Completing the square for a well with exponential walls

(a) A particle on the line has H = −d²/dx² + V with V = (1/2)e^(−2x) − 2e^(−x) − (1/4)e^x + (1/2)e^(2x) (ħ²/2m = 1). E₀ is its lowest energy. Bound E₀ from below by factorizing H, and from above by a trial state.
(b) As in (a), with V = e^(−2x) − 2e^(−x) − (1/4)e^x + (1/2)e^(2x).
(c) As in (a), with V = 2e^(−2x) − 2e^(−x) − (1/4)e^x + (1/2)e^(2x).

Bounds are rounded outwards (lower ones down, upper ones up). Gaps, and the percentages by which bounds miss, come from the rounded numbers as printed.

(a) Put y = e^(−x) > 0, so that y′ = −y and V = y²/2 − 2y − 1/(4y) + 1/(2y²).

For real W(x), integrating ‖ψ′ + Wψ‖² by parts gives H = A†A + U, with A = d/dx + W and U = V + W′ − W². As A†A ≥ 0, E₀ ≥ inf U, and a number lies under U if the difference can be written with no negative term.

With W = ay, U = (1/2 − a²)y² − (a + 2)y − 1/(4y) + 1/(2y²), and inf U is largest near a = −0.243. For W = −y/4,
  W′ = y/4 and W² = y²/16
  U = 7y²/16 − 7y/4 − 1/(4y) + 1/(2y²)
  y²(U + 15/8) = 7y⁴/16 − 7y³/4 + 15y²/8 − y/4 + 1/2 = (y − 2)²(7y²/16 + 1/8) + y/4 ≥ 0
so E₀ ≥ −15/8 > −1.88.

With W = by + a, U = (1/2 − b²)y² − (2ab + b + 2)y − a² − 1/(4y) + 1/(2y²), and inf U is largest near a = 1.05 and b = −0.707. For W = 1 − 7y/10,
  W′ = 7y/10 and W² = 49y²/100 − 7y/5 + 1
  U = y²/100 + y/10 − 1 − 1/(4y) + 1/(2y²)
  y²(U + 4/5) = y⁴/100 + y³/10 − y²/5 − y/4 + 1/2 = (y − 5/3)²(y²/100 + 63y/500 + 9/50) + 11y³/1500 + 11y²/900 ≥ 0
so E₀ ≥ −4/5 = −0.8.

Upper bound. The mean energy of any trial state is at least E₀. Take ψ = φ = y² e^(−y), so that ψ′/φ = y − 2. Averaging over the normalized φ², ⟨yⁿ⁺¹⟩/⟨yⁿ⟩ = (n + 4)/2, so ⟨1/y²⟩ = 2/3, ⟨1/y⟩ = 2/3, ⟨y⟩ = 2 and ⟨y²⟩ = 5. Then
  kinetic = ⟨y² − 4y + 4⟩ = 5 − 8 + 4 = 1
  potential = ⟨y²/2 − 2y − 1/(4y) + 1/(2y²)⟩ = 5/2 − 4 − 1/6 + 1/3 = −4/3
and E₀ ≤ 1 − 4/3 = −1/3 < −0.33.

So −0.80 ≤ E₀ ≤ −0.33, a gap of 30% of the zero-point energy (1.57). Numerically (uncertified) E₀ ≈ −0.431. On the same scale the lower bounds −1.88 and −0.80 miss it by 92% and 24%, and the upper by 6.4%. In the numerical state, and for the last W, ⟨A†A⟩ makes up 38% of E₀ + 4/5 and ⟨U + 4/5⟩ the other 62%.

(b) Put y = e^(−x) > 0, so that y′ = −y and V = y² − 2y − 1/(4y) + 1/(2y²).

With W = a/y, U = y² − 2y + (a − 1/4)/y + (1/2 − a²)/y², and inf U is largest near a = 0.601. For W = 1/(2y),
  W′ = 1/(2y) and W² = 1/(4y²)
  U = y² − 2y + 1/(4y) + 1/(4y²)
  y²(U + 7/12) = y⁴ − 2y³ + 7y²/12 + y/4 + 1/4 = (y² − y − 1/4)² + (1/12)(y − 3/2)² ≥ 0
so E₀ ≥ −7/12 > −0.59.

With W = by + a/y, U = (1 − b²)y² − (b + 2)y − 2ab + (a − 1/4)/y + (1/2 − a²)/y², and inf U is largest near a = 0.707 and b = −0.685. For W = 2/(3y) − 2y/3,
  W′ = 2y/3 + 2/(3y) and W² = 4y²/9 − 8/9 + 4/(9y²)
  U = 5y²/9 − 4y/3 + 8/9 + 5/(12y) + 1/(18y²)
  y²(U − 2/5) = 5y⁴/9 − 4y³/3 + 22y²/45 + 5y/12 + 1/18 = (y − 7/5)²(5y²/9 + 2y/9 + 1/45) + 13y/300 + 3/250 ≥ 0
so E₀ ≥ 2/5 = 0.4.

Upper bound. Take ψ = φ = y^(5/2) e^(−2y), so that ψ′/φ = 2y − 5/2. Averaging over the normalized φ², ⟨yⁿ⁺¹⟩/⟨yⁿ⟩ = (n + 5)/4, so ⟨1/y²⟩ = 4/3, ⟨1/y⟩ = 1, ⟨y⟩ = 5/4 and ⟨y²⟩ = 15/8. Then
  kinetic = ⟨4y² − 10y + 25/4⟩ = 15/2 − 25/2 + 25/4 = 5/4
  potential = ⟨y² − 2y − 1/(4y) + 1/(2y²)⟩ = 15/8 − 5/2 − 1/4 + 2/3 = −5/24
and E₀ ≤ 5/4 − 5/24 = 25/24 < 1.05.

So 0.40 ≤ E₀ ≤ 1.05, a gap of 38% of the zero-point energy (1.72). Numerically (uncertified) E₀ ≈ 0.898. On the same scale the lower bounds −0.59 and 0.40 miss it by 87% and 29%, and the upper by 8.8%. In the numerical state, and for the last W, ⟨A†A⟩ makes up 10% of E₀ − 2/5 and ⟨U − 2/5⟩ the other 90%.

(c) Put y = e^(−x) > 0, so that y′ = −y and V = 2y² − 2y − 1/(4y) + 1/(2y²).

With W = a/y, U = 2y² − 2y + (a − 1/4)/y + (1/2 − a²)/y², and inf U is largest near a = 0.418. For W = 1/(2y),
  W′ = 1/(2y) and W² = 1/(4y²)
  U = 2y² − 2y + 1/(4y) + 1/(4y²)
  y²(U − 3/8) = 2y⁴ − 2y³ − 3y²/8 + y/4 + 1/4 = 2(y² − y/2 − 1/4)² + (1/8)(y − 1)² ≥ 0
so E₀ ≥ 3/8 > 0.37.

With W = by + a/y, U = (2 − b²)y² − (b + 2)y − 2ab + (a − 1/4)/y + (1/2 − a²)/y², and inf U is largest near a = 0.707 and b = −1.17. For W = 7/(10y) − 6y/5,
  W′ = 6y/5 + 7/(10y) and W² = 36y²/25 − 42/25 + 49/(100y²)
  U = 14y²/25 − 4y/5 + 42/25 + 9/(20y) + 1/(100y²)
  y²(U − 47/25) = 14y⁴/25 − 4y³/5 − y²/5 + 9y/20 + 1/100 = y(y − 13/12)²(14y/25 + 31/75) + (23/600)(y − 1/2)² + 7y/2160 + 1/2400 ≥ 0
so E₀ ≥ 47/25 = 1.88.

Upper bound. Take ψ = φ = y³ e^(−7y/2), so that ψ′/φ = 7y/2 − 3. Averaging over the normalized φ², ⟨yⁿ⁺¹⟩/⟨yⁿ⟩ = (n + 6)/7, so ⟨1/y²⟩ = 49/20, ⟨1/y⟩ = 7/5, ⟨y⟩ = 6/7 and ⟨y²⟩ = 6/7. Then
  kinetic = ⟨49y²/4 − 21y + 9⟩ = 21/2 − 18 + 9 = 3/2
  potential = ⟨2y² − 2y − 1/(4y) + 1/(2y²)⟩ = 12/7 − 12/7 − 7/20 + 49/40 = 7/8
and E₀ ≤ 3/2 + 7/8 = 19/8 < 2.38.

So 1.88 ≤ E₀ ≤ 2.38, a gap of 24% of the zero-point energy (2.05). Numerically (uncertified) E₀ ≈ 2.191. On the same scale the lower bounds 0.37 and 1.88 miss it by 89% and 15%, and the upper by 9.2%. In the numerical state, and for the last W, ⟨A†A⟩ makes up 6% of E₀ − 47/25 and ⟨U − 47/25⟩ the other 94%.